Three protons and three neutrons in the 0g9/2 shell with J = 0 and J = 2 pairing: bounds on the lowest I = 13, T = 0 level

Three protons and three neutrons occupy one j = 9/2 orbit, a finite basis of 20 states, as in the simplest model of ⁸⁶Tc on a ⁸⁰Zr core. In MeV,
H = −n₀ − 0.5 n₂,
where n_J counts the pairs of angular momentum J = 0, …, 9 (isospin 1 for even J, 0 for odd). Bound E, the lowest of the 14 levels with total spin I = 13 and isospin T = 0.

Bounds are rounded outwards (lower ones down, upper ones up). Gaps and percentages come from the printed numbers.

⟨H⟩ depends only on the mean n_J ≥ 0, so minimizing it under any conditions that every state obeys bounds E from below. There are 6·5/2 = 15 pairs, so E ≥ 15·(−1) = −15. Written as a sum over pairs, T² fixes Y = n₀ + n₂ + n₄ + n₆ + n₈ at T(T + 1)/2 + 3·6·4/8 = 9. Likewise I² fixes X = 2 n₁ + 6 n₂ + 12 n₃ + 20 n₄ + 30 n₅ + 42 n₆ + 56 n₇ + 72 n₈ + 90 n₉ at I(I + 1) + 6·4·j(j + 1) = 182 + 594 = 776. These sum rules give −5.73, at n₀ = 103/18, n₈ = 59/18 and n₉ = 6.

The square of the rank-k multipole operator (k = 2, …, 9) can't be negative. Recoupled into pairs, it is G_k = 6 + 2 Σ R_k(J) n_J ≥ 0, with R_k(J) = −10(−1)^J{9/2 9/2 J; 9/2 9/2 k} (a 6j symbol). The isovector one (k ≥ 1) is G′_k = 18 + 2 (Σ_(J even) − 3 Σ_(J odd)) R_k(J) n_J ≥ 0. The SO(5) quasi-spin Casimir gives n₀ = [(6 − v)(20 − v)/4 + t(t + 1)]/10 at seniority v and reduced isospin t. State counting allows (v, t) = (4, 1) and (6, 0), with n₀ = 1 and 0, so n₀ ≤ 1.

Of these 18 inequalities the minimum violates seven. Each step imposes the violated one that raises the bound most. Only the closest runners-up are named, and bounds come from the unrounded minima.
1. Imposing n₀ ≤ 1 gives E ≥ −3.58, at n₀ = 1, n₂ = 170/33, n₈ = 94/33 and n₉ = 6. In its place, G′₁ (which was −20) would give −4.02, G₉ (which was −5.4) would give −4.10 and G₃ (which was −5.1) would give −4.52.
2. G′₁ = 18 − (198 n₀ − 570 n₁ + 174 n₂ − 450 n₃ + 118 n₄ − 234 n₅ + 30 n₆ + 78 n₇ − 90 n₈ + 486 n₉)/99 is −19.9 there. Imposing G′₁ ≥ 0 gives E ≥ −2.65, at n₀ = 1, n₁ ≈ 1.40, n₂ = 289/88, n₈ = 415/88 and n₉ ≈ 4.60. In its place, G₉ (which was −1.6) would give −3.23 and G′₃ (which was −0.95) would give −3.50.
3. G₃ = 6 − (6006 n₀ + 4550 n₁ + 2093 n₂ − 555 n₃ − 2429 n₄ − 2709 n₅ − 1120 n₆ + 1568 n₇ + 2940 n₈ − 1764 n₉)/3003 is −2.33 there. Imposing G₃ ≥ 0 gains nothing, but moves the minimum to n₀ = 1, n₂ = 289/88, n₃ ≈ 1.56, n₅ ≈ 0.0281, n₈ = 415/88 and n₉ ≈ 4.41.
Now all 18 hold. The linear program's multipliers give a certificate, in which no term after the first is negative in this sector. Using Σ n_J = 15,
H = −465/176 + (13/33) n₄ + (5/22) n₆ + (5/11) (1 − n₀) + (3/64) G′₁ − (15/88) (Y − 9) + (1/176) (X − 776) ≥ −465/176.
Leaving out one group at a time, the linear program falls to −3.22 without the G′_k and to −3.01 without seniority, and can spare the even-rank G_k or the odd-rank G_k.

Trial states in this sector bound E from above. One of greatest G₂, with n_J ≈ 0.52, 0.41, 1.46, 0.51, 1.45, 0.63, 1.92, 0.92, 3.65, 3.53, gives E ≤ −1.25. The best I = 13, T = 0 vector in 108 determinants (20 ms), with n_J ≈ 0.70, 0.45, 1.29, 0.41, 1.20, 0.54, 2.04, 1.43, 3.77, 3.17, gives E ≤ −1.34. The best vector's excess of 1.31 MeV over −2.65 comes from the certificate's terms (multiplier times value in the unrounded state), led by (13/33)·1.20 for n₄ (36%), (5/22)·2.04 for n₆ (35%), (3/64)·4.74 for G′₁ (17%) and (5/11)·0.299 for (1 − n₀) (10%). The other 2% is rounding.

For O of the form a†a†a† (T1) or a†a†a (T2), the three-body terms of O†O + OO† ≥ 0 cancel, which leaves 49 matrix conditions on the n_J, of size ≤ 10. Step 3 violates 14, above all T2 at rank 5/2 and isospin 1/2. That one implies −10 n₀ + 29 n₁ + 8 n₂ + 13 n₃ + 37 n₄ + 7 n₅ + 33 n₆ + 105 n₇ − 22 n₈ − 11 n₉ ≥ 0, where step 3 has −116, and this cut alone gives −2.63. With all 49, a minimum (uncertified) has n_J ≈ 1.00, 0.36, 2.08, 0.58, 0.33, 0.59, 1.54, 0.80, 4.06, 3.67.
conditions | E ≥ | gap | time
sum rules | −5.73 | 686% | <1 ms
linear program | −2.65 | 205% | 2 ms
+ T1 | −2.65 | 205% | 30 ms
+ T2 | −2.04 | 109% | 80 ms
Gaps to the upper bound are shares of the 0.64 MeV of binding below −0.70, the mean energy of all T = 0 states. So −2.04 ≤ E ≤ −1.34 MeV, with the lower bound from the T2 row, whose own certificate isn't printed.

Nearby spins have these numbers of levels, two lower bounds and upper bound.
I | levels | linear program | + T1, T2 | E ≤
9 | 27 | −3.38 | −2.80 | −2.24
10 | 19 | −3.06 | −2.46 | −1.70
11 | 20 | −2.93 | −2.34 | −1.82
12 | 14 | −2.79 | −2.20 | −1.27
13 | 14 | −2.65 | −2.04 | −1.34
14 | 8 | −2.49 | −1.88 | −1.27
15 | 9 | −2.30 | −1.70 | −1.19
16 | 4 | −1.68 | −1.20 | −0.63
A further trial vector, of unrestricted spin, puts the lowest T = 0 level at or below −2.41. Run on all 20 possible spins, listed or not, the linear program leaves I ≤ 14 for it, the least bound among the rest being −2.30 at I = 15. Adding T1 and T2 leaves I ≤ 10, the least bound among the rest being −2.34 at I = 11.